The monomer–dimer gas on the square–octagon lattice with two types of bond

The infinite square–octagon lattice has sites A, B, C and D in each cell (r₁,r₂). With a bare letter meaning cell 0, the bonds of type 1 are the translates of A–B, A–C, B–D and C–D; those of type 2 are the translates of A–D(0,−1) and B–C(−1,0). Dimers cover bonds, no two sharing a site, with activity 3z on type 1 and z on type 2, where z = 1/4. Bound the pressure p = lim (ln Z)/N per site.

Bounds are rounded outwards (lower ones down, upper ones up). Gaps and percentages come from the printed numbers.

By Heilmann–Lieb the matching polynomial's roots are real, with squares x ≤ 4×6 = 24, as a path continues along bonds of total weight at most 6. So p is the mean of g(x) = ½ ln(1 + (1/4)x), whose derivatives alternate in sign. By Godsil, ⟨xᵏ⟩ counts closed walks of length 2k on the tree of self-avoiding paths, each outward step weighted by its activity over z.

From any site, the paths of 1, 2, … steps weigh 7, 30, 132, 414, 1710, and the closed walks of 2, 4, … steps 7, 7² + 2×3×4 + 6 = 79, 7³ + 2×7×30 + 2×3×4² + 6² + 132 = 1027, then 14173 and 202507.
With one ring of 4 bonds per cell, of total weight 81, the mean first departs from that on the tree of all non-reversing paths at k = 4: 14335 − 8×81/4 = 14173.

For k = 0, 1, …, the moments mₖ = ⟨xᵏ⟩ begin 1, 7, 79, 1027, 14173, 202507, 2963359, 44140075. The means of (24 − x)xᵏ begin 17, 89, 869, 10475, 137645, 1896809.

A Gauss, Radau or Lobatto rule replaces the spectrum by a few weighted nodes with the same moments up to order K, fixing none, one or both ends of x's range as nodes. The others are the roots of a polynomial that is orthogonal under the weight which vanishes at those ends. The rule integrates a Hermite interpolant of g, whose remainder has one sign, so rules with a node at 0 give lower bounds and the others upper bounds.
K = 1: Lobatto gives (17/24) g(0) + (7/24) g(24), so p ≥ 0.283.
   Gauss gives g(7), so p ≤ 0.506.
K = 2: Radau gives (30/79) g(0) + (49/79) g(79/7), so p ≥ 0.415.
   Radau gives (289/319) g(89/17) + (30/319) g(24) ≈ 0.379 + 0.092, so p ≤ 0.471.
K = 3: Lobatto gives (571/1738) g(0) + 0.6403 g(869/89) + (79/2534) g(24) ≈ 0 + 0.3956 + 0.0303, so p ≥ 0.425.
   Gauss, from the roots of 5x² − 79x + 158, gives 0.5811 g((79 − √3081)/10) + 0.4189 g((79 + √3081)/10) ≈ 0.134 + 0.309, so p ≤ 0.443.
K = 4: Radau, from the roots of 158x² − 3013x + 10823, gives 0.2046 g(0) + 0.4594 g(4.801) + 0.3360 g(14.27) ≈ 0 + 0.1811 + 0.2552, so p ≥ 0.4363.
   Radau, from the roots of 1142x² − 16789x + 29519, gives 0.5413 g(2.042) + 0.45087 g(12.660) + 0.007785 g(24) ≈ 0.11163 + 0.32163 + 0.00757, so p ≤ 0.4409.
K = 5: Lobatto, from the roots of 29519x² − 524605x + 1647980, gives 0.1764 g(0) + 0.4479 g(4.076) + 0.37290 g(13.695) + 0.002806 g(24) ≈ 0 + 0.15735 + 0.27725 + 0.00273, so p ≥ 0.4373.
   Gauss, from the roots of 41x³ − 1021x² + 6587x − 7557, gives 0.4381 g(1.457) + 0.3151 g(8.417) + 0.2468 g(15.03) ≈ 0.0680 + 0.1785 + 0.1925, so p ≤ 0.4390.
K = 6: Radau, from the roots of 7557x³ − 212065x² + 1669427x − 3028477, gives 0.1105 g(0) + 0.40241 g(2.5844) + 0.289220 g(10.0536) + 0.197894 g(15.4241) ≈ 0 + 0.10028 + 0.18171 + 0.15636, so p ≥ 0.43835.
   Radau, from the roots of 129219x³ − 3045287x² + 18222949x − 19356299, gives 0.415105 g(1.34883) + 0.30162 g(7.5941) + 0.2825314 g(14.62397) + 0.0007431 g(24) ≈ 0.060311 + 0.160492 + 0.217289 + 0.000723, so p ≤ 0.43882.

Gaps are relative to the last row's midpoint, p ≈ 0.439, and some odd K are skipped.
K | p ≥ | p ≤ | gap/p
6 | 0.43835 | 0.43882 | 0.11%
7 | 0.43843 | 0.43861 | 0.041%
8 | 0.438526 | 0.438582 | 0.013%
10 | 0.4385504 | 0.4385563 | 0.0013%
12 | 0.43855303 | 0.43855378 | 0.00017%
13 | 0.43855315 | 0.43855345 | 6.8×10⁻⁵%
These rules and 13 exact moments took 0.1 s. The Mayer series begins 7/8 − 79/64 + 1027/384 − 14173/2048 ≈ −4.605, with growing terms. Over a range of z, K = 8 gives:
z | p ≥ | p ≤
1/16 | 0.167422 | 0.167423
1/8 | 0.280339 | 0.280342
1/4 | 0.438526 | 0.438582
1/2 | 0.64189 | 0.64244
1 | 0.8850 | 0.8880
5/2 | 1.252 | 1.265

The covered share of the sites is ρ = ⟨zx/(1 + zx)⟩. Its derivatives in x alternate too, and the rules without the top node are Padé approximants. These are the first few.
ρ ≤ 7z/(1 + 7z) ≤ 0.6364
ρ ≥ 49z/(7 + 79z) ≥ 0.4579
ρ ≤ (35z + 158z²)/(5 + 79z + 158z²) ≤ 0.5380
ρ ≥ (1106z + 8609z²)/(158 + 3013z + 10823z²) ≥ 0.5130
ρ ≤ (287z + 3908z² + 7557z³)/(41 + 1021z + 6587z² + 7557z³) ≤ 0.5256
K = 13 gives 0.5232519 ≤ ρ ≤ 0.5232554. The Bethe approximation, which ignores rings, gives p ≈ 0.4367, and that lies 0.42% of p below the lower bound.